A ladder of bounds on the lowest ¹Σg⁺, ³Σu⁺ and ¹Σu⁺ levels of two electrons on four charges 2/3 (line with spacings R, 3R/2 and R, R = 2.5 bohr)

Two electrons move in the continuum around fixed point charges: X(1), X(2), X(3) and X(4) lie on a line in that order, with spacings R, 3R/2 and R, where R = 2.5. In atomic units Ĥ = h₁ + h₂ + 1/r₁₂, with h = −∇²/2 − (2/3)/r_X(1) − (2/3)/r_X(2) − (2/3)/r_X(3) − (2/3)/r_X(4). Energies omit the Coulomb energy among the centres, 2·(4/9)/2.5 + (4/9)/3.75 + 2·(4/9)/6.25 + (4/9)/8.75 ≈ 0.667. The point group is D∞h, of whose rotations about the z axis only multiples of 45° are used to sort the states. In each of the sectors ¹Σg⁺ (totally symmetric), ³Σu⁺ (transforming like z) and ¹Σu⁺, the levels are E₀ ≤ E₁ ≤ …, with each multiplet counted once. Enclose E₀.

Bounds are rounded outwards (lower ones and ρ down, upper ones up). Percentage gaps come from the printed numbers.

The simplest bound unites the centres. With the hydrogen-like g_A = −∇²/2 − (8/3)/r_A, h = (1/4)g_X(1) + (1/4)g_X(2) + (1/4)g_X(3) + (1/4)g_X(4), so dropping the repulsion and filling each g's shells gives at least −64/9 for singlets (1s²) and −40/9 for triplets (1s 2s). The states of h below −0.196 are counted by the eigenvalues above 1 of its Birman–Schwinger kernel. Expanding that in 1540 Sturmians, with a bound on the rest, shows that eigenvalue number 24 is at most 0.969, so there are only 23: 5×σg + 4×σu + 3×πu + 2×πg + δg + δu. Gaussian orbitals |i⟩ approximate those, and πu + σg + σu + πg more allow for correlation. Bounds on their residuals prove h ≥ Σ eᵢ|i⟩⟨i| − 0.196(1 − P), where P projects on all 29. These are the main ones used below, with their radius about the centre of charge, their mean inverse distance from each kind of centre (which shows where they sit) and their e:

orbital | √⟨r²⟩ | ⟨1/r_X(1)⟩ | ⟨1/r_X(2)⟩ | e
1σg | 2.99 | 0.31 | 0.50 | −0.8018
1σu | 3.65 | 0.38 | 0.44 | −0.7357
2σg | 4.33 | 0.40 | 0.32 | −0.5454
2σu | 4.9 | 0.34 | 0.37 | −0.4285
3σg | 5.6 | 0.18 | 0.24 | −0.3556

¹Σg⁺ has 6·7/2 (σg⊗σg) + 5·6/2 (σu⊗σu) + 4·5/2 (πu⊗πu) + 3·4/2 (πg⊗πg) + 1·2/2 (δg⊗δg) + 1·2/2 (δu⊗δu) = 54 configurations. ³Σu⁺ has 6·5 (σg⊗σu) + 4·3 (πu⊗πg) + 1·1 (δg⊗δu) = 43 configurations. ¹Σu⁺ has 6·5 (σg⊗σu) + 4·3 (πu⊗πg) + 1·1 (δg⊗δu) = 43 configurations. Without repulsion a configuration has its bare energy, the sum of its e. A state with an electron outside P is only known to lie above −0.8018 − 0.196 = −0.9978, a ceiling on every bound from these orbitals. Bazley's projection restores part of the repulsion: by Cauchy–Schwarz, 1/r₁₂ is at least the operator that is (Q r₁₂ Q)⁻¹ on a set Q of configurations and 0 elsewhere, so that replacement lowers every level.

Alone in Q, a configuration is lifted by 1/⟨r₁₂⟩, which is less than its true ⟨1/r₁₂⟩, while the others stay at their bare energies. The lowest few are:

sector | configuration | bare | ⟨r₁₂⟩ | bare + 1/⟨r₁₂⟩ | ⟨1/r₁₂⟩
¹Σg⁺ | (1σg)² | −0.8018 − 0.8018 = −1.6036 | 3.791 | −1.34 | 0.365
¹Σg⁺ | (1σu)² | −0.7357 − 0.7357 = −1.4714 | 4.530 | −1.25 | 0.341
¹Σg⁺ | 1σg 2σg | −0.8018 − 0.5454 = −1.3472 | 4.486 | −1.12 | 0.351
¹Σg⁺ | 1σu 2σu | −0.7357 − 0.4285 = −1.1642 | 5.093 | −0.97 | 0.342
³Σu⁺ | 1σg 1σu | −0.8018 − 0.7357 = −1.5375 | 5.620 | −1.36 | 0.201
³Σu⁺ | 1σu 2σg | −0.7357 − 0.5454 = −1.2811 | 5.803 | −1.11 | 0.229
³Σu⁺ | 1σg 2σu | −0.8018 − 0.4285 = −1.2303 | 5.175 | −1.04 | 0.242
³Σu⁺ | 1σu 3σg | −0.7357 − 0.3556 = −1.0913 | 6.303 | −0.93 | 0.184
¹Σu⁺ | 1σg 1σu | −0.8018 − 0.7357 = −1.5375 | 2.812 | −1.18 | 0.475
¹Σu⁺ | 1σu 2σg | −0.7357 − 0.5454 = −1.2811 | 4.182 | −1.04 | 0.359
¹Σu⁺ | 1σg 2σu | −0.8018 − 0.4285 = −1.2303 | 4.984 | −1.03 | 0.330
¹Σu⁺ | 1σu 3σg | −0.7357 − 0.3556 = −1.0913 | 6.255 | −0.93 | 0.208

With Q made of all configurations of the lowest orbitals (28 s in all), each sector's first two levels are bounded as follows:

orbitals | size of Q in ¹Σg⁺ | E₀ ≥ | E₁ ≥ | size of Q in ³Σu⁺ | E₀ ≥ | E₁ ≥ | size of Q in ¹Σu⁺ | E₀ ≥ | E₁ ≥
1 | 1 | −1.4714 | −1.3472 | 0 | −1.5375 | −1.2811 | 0 | −1.5375 | −1.2811
2 | 2 | −1.3652 | −1.3472 | 1 | −1.3596 | −1.2811 | 1 | −1.2811 | −1.2303
3 | 4 | −1.3641 | −1.1684 | 2 | −1.3560 | −1.2303 | 2 | −1.2303 | −1.1869
5 | 5 | −1.3635 | −1.1670 | 2 | −1.3560 | −1.2303 | 2 | −1.2303 | −1.1869
7 | 10 | −1.3625 | −1.1658 | 6 | −1.3542 | −1.0911 | 6 | −1.1897 | −1.0833
12 | 15 | −1.3624 | −1.1647 | 10 | −1.3540 | −1.0910 | 10 | −1.1876 | −1.0584
23 | 36 | −1.3620 | −1.1630 | 27 | −1.3536 | −1.0884 | 27 | −1.1865 | −1.0549
26 | 46 | −1.3615 | −1.1613 | 33 | −1.3535 | −1.0875 | 33 | −1.1855 | −1.0523
29 | 54 | −1.3614 | −1.1598 | 43 | −1.3533 | −1.0870 | 43 | −1.1838 | −1.0508

For a normalized ψ of K symmetrized correlated Gaussians, λ = ⟨Ĥ⟩ is an upper bound and r = (Ĥ − λ)ψ is the residual. If λ < ρ ≤ E₁, then (Ĥ − E₀)(Ĥ − ρ) ≥ 0, which gives Temple's E₀ ≥ λ − ‖r‖²/(ρ − λ). Even with half its kinetic energy, h is certified to stay above −1.12. So with T the electrons' kinetic energy and any s > 0, Ĥ + c ≥ (T + s)/2 for c = 2.24 + s/2. Dividing the product by Ĥ + c discounts the residual's short wavelengths, and gives the weighted bound E₀ ≥ λ − μ(ρ + c)/(ρ − λ) for a certified μ ≥ 2⟨r|(T + s)⁻¹|r⟩. Both norms are rounded up far enough to cover the rounding of λ.

¹Σg⁺ has ρ = −1.16, s = 0.5 and c = 2.49:

K | λ | ‖r‖² | μ | Temple's bound | weighted bound | seconds
4 | −1.346 | 0.136 | 0.0235 | −2.078 | −1.515 | 0.3
8 | −1.3552 | 0.107 | 0.0102 | −1.904 | −1.4247 | 0.6
16 | −1.3588 | 0.0602 | 0.00239 | −1.662 | −1.3748 | 1.3
32 | −1.35968 | 0.0280 | 0.000427 | −1.500 | −1.36253 | 2.8
64 | −1.359832 | 0.0119 | 4.71×10⁻⁵ | −1.4194 | −1.360146 | 8.2
128 | −1.3598472 | 0.00429 | 3.87×10⁻⁶ | −1.3814 | −1.3598730 | 24
256 | −1.35984848 | 0.00143 | 3.79×10⁻⁷ | −1.36701 | −1.35985101 | 86

In the last row ρ − λ = 0.19984848, so the weighted bound subtracts 3.79×10⁻⁷·1.33/0.19984848 ≤ 0.00000253.

³Σu⁺ has ρ = −1.087, s = 0.5 and c = 2.49:

K | λ | ‖r‖² | μ | Temple's bound | weighted bound | seconds
4 | −1.341 | 0.136 | 0.0204 | −1.877 | −1.454 | 0.2
8 | −1.3485 | 0.0823 | 0.00722 | −1.664 | −1.3873 | 0.3
16 | −1.35145 | 0.0484 | 0.00163 | −1.535 | −1.36010 | 0.8
32 | −1.35205 | 0.0250 | 0.000257 | −1.4464 | −1.35342 | 2.3
64 | −1.352150 | 0.00994 | 2.69×10⁻⁵ | −1.3897 | −1.352293 | 7.0
128 | −1.3521596 | 0.00296 | 1.99×10⁻⁶ | −1.3634 | −1.3521702 | 24
256 | −1.35216019 | 0.00151 | 2.70×10⁻⁷ | −1.35786 | −1.35216162 | 94

In the last row ρ − λ = 0.26516019, so the weighted bound subtracts 2.70×10⁻⁷·1.403/0.26516019 ≤ 0.00000143.

¹Σu⁺ has ρ = −1.051, s = 0.5 and c = 2.49:

K | λ | ‖r‖² | μ | Temple's bound | weighted bound | seconds
4 | −1.153 | 0.158 | 0.0452 | −2.71 | −1.791 | 0.2
8 | −1.167 | 0.110 | 0.0174 | −2.116 | −1.383 | 0.4
16 | −1.1748 | 0.0738 | 0.00554 | −1.771 | −1.2392 | 1.1
32 | −1.1768 | 0.0377 | 0.00105 | −1.477 | −1.1889 | 2.3
64 | −1.17721 | 0.0176 | 0.000129 | −1.317 | −1.17869 | 6.7
128 | −1.177262 | 0.00704 | 1.18×10⁻⁵ | −1.2331 | −1.177397 | 22
256 | −1.1772666 | 0.00258 | 1.38×10⁻⁶ | −1.1977 | −1.1772824 | 92

In the last row ρ − λ = 0.1262666, so the weighted bound subtracts 1.38×10⁻⁶·1.439/0.1262666 ≤ 0.0000158.

Here are the lower bounds together. In brackets is each one's gap to the best upper bound, relative to the ionization energy (the ion's ground energy, from a separate trial function, less this level's upper bound: −0.802 + 1.359 = 0.557 for ¹Σg⁺, −0.802 + 1.352 = 0.550 for ³Σu⁺, −0.802 + 1.177 = 0.375 for ¹Σu⁺).

method | ¹Σg⁺ | ³Σu⁺ | ¹Σu⁺
united centres | −7.112 (1033%) | −4.445 (562%) | −7.112 (1583%)
bare | −1.6036 (44%) | −1.5375 (34%) | −1.5375 (96%)
Bazley, one configuration | −1.4714 (20%) | −1.3596 (1.4%) | −1.2811 (28%)
Bazley, 29 orbitals | −1.3614 (0.28%) | −1.3533 (0.21%) | −1.1838 (1.7%)
Temple | −1.36701 (1.3%) | −1.35786 (1.0%) | −1.1977 (5.4%)
weighted | −1.35985101 (0.00045%) | −1.35216162 (0.00026%) | −1.1772824 (0.0042%)
E₀ ∈ | [−1.35985101, −1.35984848] | [−1.35216162, −1.35216019] | [−1.1772824, −1.1772666]

³Σu⁺ − ¹Σg⁺ is in [0.00768686, 0.00769082], and the first row whose bound on ³Σu⁺ proves that order is "Bazley, one configuration". ¹Σu⁺ − ¹Σg⁺ is in [0.18256608, 0.18258441], and the first row whose bound on ¹Σu⁺ proves that order is "Bazley, one configuration". Adding at most 0.668 for the centres puts ¹Σg⁺ below −0.691, at least 0.246 below separated centres with one 1s electron on a charge 2/3 and one 1s electron on another charge 2/3 (−2/9 − 2/9 = −4/9), which is not the only way to break up. Adding at most 0.668 for the centres puts ³Σu⁺ below −0.684, at least 0.239 below separated centres with one 1s electron on a charge 2/3 and one 1s electron on another charge 2/3. The lowest triplet is ³Σu⁺, as the same methods give ³Σg⁺ ≥ −1.1431, ³Πu ≥ −1.0404, ³Πg ≥ −1.0022 and at least −0.9978 in every other sector. The last trial functions have these means, which are not bounds (Σ runs over the electrons, and equivalent centres are averaged):

state | kinetic energy | r₁₂ | 1/r₁₂ | Σ1/r_X(1) | Σ1/r_X(2)
¹Σg⁺ | 0.584 | 6.13 | 0.185 | 0.722 | 0.875
³Σu⁺ | 0.616 | 6.39 | 0.172 | 0.742 | 0.863
¹Σu⁺ | 0.541 | 4.92 | 0.255 | 0.671 | 0.809